Pairing of 12 active nucleons in orbits of a spherical Nilsson potential: quasi-spin bounds

Above a frozen core, the model keeps five levels (2p3/2, 2p1/2, 0j15/2, 0i11/2, 1g9/2) at ε = 0, 1.4, 1.9, 2.3, 3.4 MeV, with room for Ω = 2, 1, 8, 6, 5 time-reversed pairs. All 12 nucleons are paired (seniority 0). With p_j pairs in level j, and S₊ = Σ S_j₊ creating a pair in any state,
H = 2.8 p₂ + 3.8 p₃ + 4.6 p₄ + 6.8 p₅ − G S₊S₋, G = 0.08 MeV.
Bound the lowest energy E in this sector.

Bounds are rounded outwards (lower ones down, upper ones up), and the terms that go into them to the safe side. Gaps come from the printed numbers, unless stated otherwise.

The levels are quasi-spins 1, 1/2, 4, 3, 5/2, with S_j₊S_j₋ = p_j(Ω_j − p_j + 1). The Fermi sea p = (2, 1, 3, 0, 0) gives E ≤ 14.2 − 0.08·(2·1 + 1·1 + 3·6) = 12.52. The total quasi-spin is ≤ 11, so its Casimir gives S₊S₋ ≤ 6·17 = 102 and E ≥ 14.2 − 0.08·102 = 6.04. The state φ that attains 102 fills each level to 3/11, and has energy (3/11)·94.8 − 8.16 ≤ 17.695.

Schur complement. The state φ draws 6 of 22 places without replacement, so its energy variance is (6·16/21)·[481.52/22 − (94.8/22)²] ≤ 15.1727. Orthogonal to φ the quasi-spin is ≤ 10, so S₊S₋ ≤ 5·16 and H ≥ 14.2 − 0.08·80 = 7.8. With φ's energy rounded down, the lower root of (17.6945 − E)(7.8 − E) = 15.1727 gives E ≥ 6.450.

Cauchy–Schwarz. With weights w = 0.15, 0.11, 0.4, 0.24, 0.1 of sum 1, S₊S₋ ≤ Σ S_j₊S_j₋/w_j, so H ≥ Σ f_j(p_j) with convex f_j:
f₁ = −(0.08/0.15) p(3 − p), increments −1.067, 0
f₂ = 2.8 p − (0.08/0.11) p(2 − p), increments 2.073
f₃ = 3.8 p − (0.08/0.4) p(9 − p), increments 2.200, 2.600, 3.000, 3.400, 3.800, 4.200, 4.600, 5.000
f₄ = 4.6 p − (0.08/0.24) p(7 − p), increments 2.600, 3.267, 3.933, 4.600, 5.267, 5.933
f₅ = 6.8 p − (0.08/0.1) p(6 − p), increments 2.800, 4.400, 6.000, 7.600, 9.200
The 6 smallest increments end at 2.600 (next: 2.800) and give p = (2, 1, 2, 1, 0), so E ≥ −1.0667 + 2.0727 + 4.8 + 2.6 + 0 ≥ 8.406.

Two-level pieces. Write H as a sum of four pieces, each with one step of the spectrum and a share of G, so that E is at least the sum of their minima. With q pairs above level k, a piece is tridiagonal in q, for two quasi-spins that Perron–Frobenius makes maximal.
k | piece | quasi-spins | q | lowest ≥
1 | 2.8 q − 0.0216 S₊S₋ | 1, 10 | 4 to 6 | 9.6587
2 | 1 q − 0.0288 S₊S₋ | 3/2, 19/2 | 3 to 6 | 1.2055
3 | 0.8 q − 0.0272 S₊S₋ | 11/2, 11/2 | 0 to 6 | −1.4536
4 | 2.2 q − 0.0024 S₊S₋ | 17/2, 5/2 | 0 to 5 | −0.1738
Piece 1 has diagonal (9.688, 12.2288, 14.856) and off-diagonal −0.0216·(√160, √180). Shifted by −9.6587, its pivots are 0.0293, 0.0223, 1.4 > 0.
Piece 2 has diagonal (1.4448, 2.0416, 2.7536, 3.5808) and off-diagonal −0.0288·(√192, √300, √252). Shifted by −1.2055, its pivots are 0.239, 0.171, 0.0896, 0.042 > 0.
Piece 4 has diagonal (−0.1728, 2.032, 4.2464, 6.4704, 8.704, 10.9472) and off-diagonal −0.0024·(√360, √520, √504, √360, √160). Shifted by 0.1738, its pivots are 0.00100, 0.132, 4.40, 6.64, 8.88, 11 > 0.
Summing all four, E ≥ 9.236.

Barta. No off-diagonal element of H is positive, so E is at least the least local energy Hψ/ψ of any ψ > 0. With the amplitude Π x_j^p_j on each placement of the 6 pairs, Hψ/ψ = Σ 2ε_j p_j − G[6 + (Σ p_j/x_j)(Σ (Ω_j − p_j) x_j)]. For x = 1, 0.5261, 0.2172, 0.1345, 0.0799, the five lowest of the 109 fillings p and the highest are
(2, 0, 4, 0, 0): 15.2 − 0.08·(6 + 20.4163·2.6014) ≥ 10.471
(2, 1, 3, 0, 0): 14.2 − 0.08·(6 + 17.713·2.2925) ≥ 10.471
(0, 0, 0, 1, 5): 38.6 − 0.08·(6 + 70.0132·4.9362) ≥ 10.472
(2, 0, 0, 4, 0): 18.4 − 0.08·(6 + 31.7398·2.9322) ≥ 10.474
(0, 0, 0, 6, 0): 27.6 − 0.08·(6 + 44.6097·4.6632) ≥ 10.478
(1, 1, 0, 0, 4): 30 − 0.08·(6 + 52.9634·3.6245) ≥ 14.162
So E ≥ 10.471.

The projected BCS state (S₁₊ + 0.3 S₂₊ + 0.13 S₃₊ + 0.079 S₄₊ + 0.035 S₅₊)⁶|0⟩/6! has a squared norm of about 9.79×10⁻⁵, the t⁶ coefficient of (1 + t)² (1 + 0.09 t) (1 + 0.0169 t)⁸ (1 + 0.006241 t)⁶ (1 + 0.001225 t)⁵. It has ⟨p⟩ ≈ 1.94, 0.728, 2.41, 0.782, 0.138 and, from unrounded values, Σ 2ε_j⟨p_j⟩ ≤ 15.74483 and ⟨S₊S₋⟩ ≥ 60.42649, so E ≤ 15.74483 − 0.08·60.42649 ≤ 10.9108. Barta's least and greatest local energies Hψ/ψ for a converged ψ > 0 (109 components, 20 ms) give 10.9020 ≤ E ≤ 10.9021, with ⟨p⟩ ≈ 1.94, 0.723, 2.47, 0.742, 0.129. That upper bound is a gain of 1.6179 MeV on the sea, of which this projected state misses 0.54%.

The column G = 0.08 gives the gap from each lower bound above to 10.9021, as a share of that gain. The other two use their own gains, and retuned, unrounded bounds.
method | G = 0.02 | G = 0.08 | G = 0.32 | time
Casimir | 1655% | 301% | 57% | <1 ms
Schur | 2501% | 275% | 28% | <1 ms
Cauchy–Schwarz | 586% | 154% | 41% | 90 ms
two-level pieces | 472% | 103% | 10% | 60 ms
Barta | 109% | 27% | 2.7% | 60 ms